The spin of four strongly repelling electrons on a triangular bipyramid

The five sites have one orbital each, and the nine bonds are 1–2–3–4, 1–3, 1–4, 1–5, 2–4, 2–5 and 3–5. The Hamiltonian is H = −t Σ hᵢⱼ + U Σ nᵢ↑nᵢ↓, where hᵢⱼ = Σσ (c†ᵢσ cⱼσ + h.c.) hops along a bond. Here t = 1, so energies are in units of t.

This finite Hubbard model holds four electrons, and E(S) is its lowest energy with total spin S. Which spin does the ground state have at large U, and from which U on can that be proved?

Each U that suffices for the proof is rounded up, as are bounds marked ≤. Ratios come from the printed numbers.

The one-electron levels are −3.64575, 0, 1 (twice) and 1.64575. The fully polarized state fills the lowest four, for an energy of −1.6458 at any U. There is one hole, and the product of the matrix elements −t is negative around the loop through sites 1, 2 and 3, so Nagaoka's sign condition fails. Let T be the hopping, P project on states with no doubly occupied site, and Q = 1 − P. At U = ∞ only PTP is left.

S | multiplets in P | in Q | lowest of T | lowest of PTP
0 | 10 | 40 | −7.2915 | −2.3028
1 | 15 | 30 | −6.2915 | −2.3615
2 | 5 | 0 | −1.6458 | −1.6458

The triplet wins at U = ∞, and since that state feels no repulsion, its energy E* ≈ −2.3615 is an upper bound at every U. For another spin, let γ be the height of PTP above E*, and κ the depth of T below E*, so that Q(H − E*)Q ≥ U − κ. With B = QTP, the Schur complement shows that this spin lies above E* once U > κ + ‖B(PTP − E*)⁻¹B†‖, and more crudely once U > κ + ‖B‖²/γ. For S = 0 the crude value is about 4.9300 + 18.00/0.0587. Keeping all of QHQ gives the exact U at which the spin passes E*. Each value is rounded up and verified (0.01 s in all), and covers every larger U. S = 2 has no states in Q, and stays above E*.

S | κ | γ | ‖B‖² | U that suffices: crude | with the resolvent | with all of QHQ
0 | 4.9300 | 0.0587 | 18.00 | 312 | 309 | 302

So the ground state is a triplet for every U ≥ 302. The crude test asks for 1.03 times that, and the resolvent for 1.02 times. The triplet's own energy is lower at finite U, and an upper bound found at one U holds for all smaller U. Using it in place of E* extends the proof a step at a time.

from U | E(1) ≤ | first other spin to reach it | proved down to U
302 | −2.4069 | 0 | 170
170 | −2.4420 | 0 | 127
127 | −2.4690 | 0 | 106
106 | −2.4900 | 0 | 93.5
93.5 | −2.5069 | 0 | 85.6
85.6 | −2.5202 | 0 | 80.2
80.2 | −2.5307 | 0 | 76.4
76.4 | −2.5390 | 0 | 73.7

Together these prove S = 1 for all U ≥ 73.7, where we stop. Uncertified values of E(S) − E*, for the spins that depend on U, are:

U | S = 0 | S = 1
10 | −1.341 | −1.180
20 | −0.741 | −0.643
50 | −0.285 | −0.269
100 | −0.116 | −0.136
200 | −0.030 | −0.069
500 | 0.023 | −0.028
1000 | 0.041 | −0.014

Other electron numbers N < 5 go the same way. Each other spin listed has no states in Q, and so stays above E* at every U.

N | E* | other S | κ | γ
2 | −5.4339 (S = 0) | 1 | −1.7882 | 1.7882
3 | −4.4495 (S = 1/2) | 3/2 | −1.8038 | 1.8038